Sums of squares for the gap of a spin-1 chain with a polarized valence bond

On an infinite chain with the spin-1 states |+⟩, |0⟩, |−⟩, Ω has amplitudes ⋯A(s₁)A(s₂)⋯, where
A(+) = [[0,6], [0,0]]
A(0) = [[1,0], [0,3]]
A(−) = [[0,0], [−1,0]]
In H = Σhᵢ, each h projects 2 adjacent sites on the kernel of their density matrix in Ω. Bound the bulk gap Δ.

All bounds are rounded outwards (lower ones down, upper ones up). The percentage width comes from the printed bounds, as does the percentage after “at least”, which is rounded down.

The entries of A(s₁)A(s₂) give the 2-site states that occur in Ω:
(1,1): −6|+−⟩ + |00⟩
(1,2): 18|+0⟩ + 6|0+⟩
(2,1): −3|0−⟩ − |−0⟩
(2,2): 9|00⟩ − 6|−+⟩
They span 4 of 9 dimensions. Products of length 2 span all 2×2 matrices and 3 sites have exactly 4 zero-energy states. So on any longer stretch those differ only by their end indices, and Ω is the infinite chain's only one. The range of h, split into the parts P that it does not mix, is the orthogonal complement, spanned by these orthogonal vectors (squared norms in brackets):
P₁: φ₁ = |++⟩ (1)
P₂: φ₂ = |−−⟩ (1)
P₃: φ₃ = |+0⟩ − 3|0+⟩ (10)
P₄: φ₄ = |+−⟩ + 6|00⟩ + 9|−+⟩ (118)
P₅: φ₅ = |0−⟩ − 3|−0⟩ (10)

The transfer map E(X) = ΣA(s)XA(s)ᵀ is [[1,36], [1,9]] on X₁₁,X₂₂ and 3 on X₁₂ (likewise transposed). From (x − 3)²(x² − 10x − 27) = 0 its top eigenvalue is λ = 5 + 2√13, with left eigenvector L = diag(1, 11.21) and right R = diag(1, 0.3114). The next in modulus is 3, so the correlation length is 0.712.

Upper bound. Superpose, with phases zˣ = e^(ikx), the states in which site x has B in place of A, where B(+) = 0, B(0) = e₁₂, B(−) = −e₂₂ in matrix units eᵢⱼ. A term of H feels only the copies with B under it, and each φ with N ≠ 0 contributes (from unrounded λ, L and R, here and below):
φ | N = ⟨φ|BA + zAB⟩ | tr(N†LNR)/‖φ‖²
φ₂ | e₂₁ | 11.211
φ₄ | 18e₁₂ | 0.85508
φ₅ | −e₁₁ + 9e₂₂ | 28.380
The sum 40.446, over λ²tr(LR) = 669.71, is the energy per site: 0.06039 at k = 0. Copies 0,1,2,3 sites apart overlap by 0.0693, 0.0170, 0.00419, 0.00103, and the Fourier sum of all overlaps is the squared norm per site, 0.1145. So Δ ≤ 0.528. The single mode Σₓe^(ikx)(Oₓ − ⟨O⟩)Ω with O = |+⟩⟨0| and k = 0 gives 0.633. Optimizing B on 1, 2, 3, 4, 5 sites (8, 24, 72, 216, 648 parameters, 2 s) gives Δ ≤ 0.5275, 0.520882, 0.520846, 0.520845, 0.520845 at k = 0.

A short certificate, checked exactly, is M = {h₁,h₂} + ΣᵢΣ_P aᵢ(P) Pᵢ ≥ 0, where h = ΣP:
P | a₁, a₂ | 1 − Σa
P₁ | 0.34, 0.26 | 0.4
P₂ | 0.26, 0.34 | 0.4
P₃ | 0.33, 0.27 | 0.4
P₄ | 0.3, 0.3 | 0.4
P₅ | 0.27, 0.33 | 0.4
The anticommutators have total weight 1 at distance 1, as in H², and farther terms commute and have products ≥ 0. So the translates of M add up to at most H² − 0.4H, and Δ ≥ 0.4.

Lower bounds. Let εₘ be the least nonzero level of m consecutive terms with open ends. Terms more than 1 apart commute, so their products are ≥ 0, and ‖h‖ ≤ 1. Squaring the block and adding its translates, as Knabe did, then gives Δ ≥ (mεₘ − 1)/(m − 1). Gosset and Mozgunov's weights j(m + 1 − j) on the terms give (28/27)(ε₆ − 3/28) at m = 6. More flexibly, a semidefinite program makes Σᵢⱼhᵢhⱼ/(m − |i − j|) − γΣhᵢ/m + Y⊗1 − 1⊗Y ≥ 0 on the block, where Y acts on the excited states of m − 1 terms, within each class of strings that they connect. Over all translates Y cancels and only distant products are missing, so H² ≥ γH and Δ ≥ γ.
m | largest matrix | εₘ ≥ | Knabe | Gosset–Mozgunov | unknowns in Y | γ | seconds
2 | 7 | 7/10 | 2/5 | 2/5 | 5 | 0.403 | 0.02
3 | 19 | 0.6230 | 0.4345 | 0.448 | 59 | 0.5146 | 0.05
4 | 51 | 0.5888 | 0.451 | 0.462 | 525 | 0.52067 | 0.2
5 | 141 | 0.5696 | 0.462 | 0.466 | 4407 | 0.520826 | 18
6 | 393 | 0.5576 | 0.469 | 0.467 | – | not run | 0.3

What mattered at m = 4. Each version of that inequality is limited by a worst block state (uncertified), whose products at distance 0, 1, … add up to about the best γ, in units of its energy. With Y = 0 it has 15, 35, 35, 15% of its energy on successive terms (averaged over degenerate states), whereas Y forces equal shares.
version | % of its energy in the leading parts of h | products by distance | γ
Y = 0 | P₃: 32, P₅: 32, P₁: 17, P₂: 17, the rest: 2 | 1.000, −0.557, 0.015, ≈0 | 0.458
no products beyond distance 1 | P₃: 32, P₅: 32, P₁: 13, P₂: 13, the rest: 10 | 1.000, −0.533 | 0.466
full | P₃: 35, P₅: 34, P₁: 14, P₂: 14, the rest: 3 | 1.000, −0.495, 0.016, ≈0 | 0.52067
The best trial state puts 14.0, 14.0, 34.6, 2.8, 34.6% of its energy in P₁, P₂, P₃, P₄, P₅ (averaged over 2 degenerate ones).

So 0.520826 ≤ Δ ≤ 0.520845, a width of 0.0036% of the upper bound. The level ε₆ exceeds Δ by at least 7.0%. A ring of 9 sites has gap 0.520843 (uncertified).